Quantum bond vibrations in an acyclic C₁₃H₁₅ skeleton

In a Su–Schrieffer–Heeger model without Coulomb terms, 13 π electrons in all, each of spin ½, move on 13 carbon atoms, bonded along 1–2–3–4–5–6–7–8–9, 4–12–13, 5–10–11. The one-electron matrix h has −t on each of the 12 bonds, and each t is the coordinate of its own untruncated oscillator, with the potential (t − 1)²/κ and the quantum ω. In units of an unstrained bond's hopping, κ = 0.6 and ω = 0.05. Enclose the ground energy E, counted from the free oscillators' zero-point energy.

Bounds are rounded outwards (lower ones down, upper ones up), and both terms of a bond's energy are rounded so as to lower it. The tables' gaps come from the printed numbers.

At t = 1, det(x + h) = x(x² − 2)(x¹⁰ − 10x⁸ + 33x⁶ − 43x⁴ + 21x² − 3). The occupied Hückel levels are −2.198, −1.684, −1.414, −1.217, −0.781, −0.492, 0, the last singly, which before rounding give −15.573. A Lewis structure that doubles 2–3, 4–5, 6–7, 8–9, 10–11, 12–13, at t = 1.6, gives E ≤ −6·2.6 = −15.6.

At any geometry the electrons' energy is at least −tr|X|, with X = h − μ, and tr|X| ≤ tr(A + XA⁻¹X)/2 for every matrix A > 0. That is quadratic in the t's, so H lies above a set of softened harmonic oscillators. For μ = 0 and a diagonal A, each atom adds −A/2. A bond gains −ct², with c the mean of 1/A on its two atoms, and its ground energy is −c/(1 − κc) + (ω/2)(√(1 − κc) − 1).
A = 2, as in McClelland's bound, gives E ≥ −13·1 − 12(0.7143 + 0.0041) = −21.6208. Better, take A = 1.5 on the four atoms with one bond, 2 on the seven atoms with two bonds and 2.4 on the two atoms with three bonds:
four bonds of type 1–2: c = 7/12, 1 − κc = 13/20, energy −0.8975 − 0.0049
three bonds of type 2–2: c = 1/2, 1 − κc = 7/10, energy −0.7143 − 0.0041
four bonds of type 2–3: c = 11/24, 1 − κc = 29/40, energy −0.6322 − 0.0038
one bond of type 3–3: c = 5/12, 1 − κc = 3/4, energy −0.5556 − 0.0034
So E ≥ −(4·1.5 + 7·2 + 2·2.4)/2 − 4·0.9024 − 3·0.7184 − 4·0.636 − 1·0.559 = −21.2678.

From above, relaxing the bonds to t = 1 + κp, with p the bond order, moves the levels to −2.93, −2.33, −1.99, −1.77, −1.22, −0.82, 0, at an elastic cost of 3.299. From the unrounded levels, that determinant gives E ≤ −18.834, and mixing in states with one phonon and one electron–hole pair gives E ≤ −18.852 (20 ms). The tables give upper minus lower bound relative to the upper bound's gain over Hückel, here 3.279. The choice A = |X|, with μ at the Fermi level, makes the inequality exact at one geometry, but here μ lies on the half-filled level, so |X| is singular. The first two rows are worked above, and the last bound is a separate certificate with a full matrix A.
A | E ≥ | gap
a number | −21.6208 | 84%
by number of bonds | −21.2678 | 74%
optimized (8 ms) | −19.051 | 6.1%

The optimized A leaves frequencies of 0.25, 0.31, 0.37, 0.40, 0.43, 0.71, 0.78, 0.80, 0.83, 0.83, 0.84, 0.86 times ω. Against the determinant it loses 0.217, 47% of that in the potential's minimum and 53% in zero-point energy, while the phonon admixture gains 0.018. Uncertified:
bonds | relaxed t | mean t in the lower bound
1–2 | 1.52 | 1.52
2–3 | 1.29 | 1.28
3–4 | 1.42 | 1.41
4–5 | 1.30 | 1.29
4–12 | 1.22 | 1.22
5–6 | 1.33 | 1.32
5–10 | 1.26 | 1.26
6–7 | 1.45 | 1.45
7–8 | 1.27 | 1.27
8–9, 10–11 | 1.53 | 1.53
12–13 | 1.56 | 1.55

one change | range of relaxed t | E ≥, optimized A | E ≤ | gap
ω = 0.03 | as above | −19.003 | −18.845 | 4.8%
ω = 0.3 | as above | −19.511 | −18.927 | 17%
ω = 0.5 | as above | −19.821 | −18.976 | 25%
ω = 1 | as above | −20.518 | −19.072 | 41%
κ = 0.1 | 1.04 to 1.09 | −16.173 | −16.114 | 11%
κ = 0.2 | 1.08 to 1.18 | −16.749 | −16.658 | 8.4%
κ = 0.3 | 1.12 to 1.27 | −17.323 | −17.204 | 7.3%
κ = 1.2 | 1.37 to 2.14 | −22.578 | −22.192 | 5.8%
κ = 1.5 | 1.42 to 2.44 | −24.381 | −23.882 | 6.0%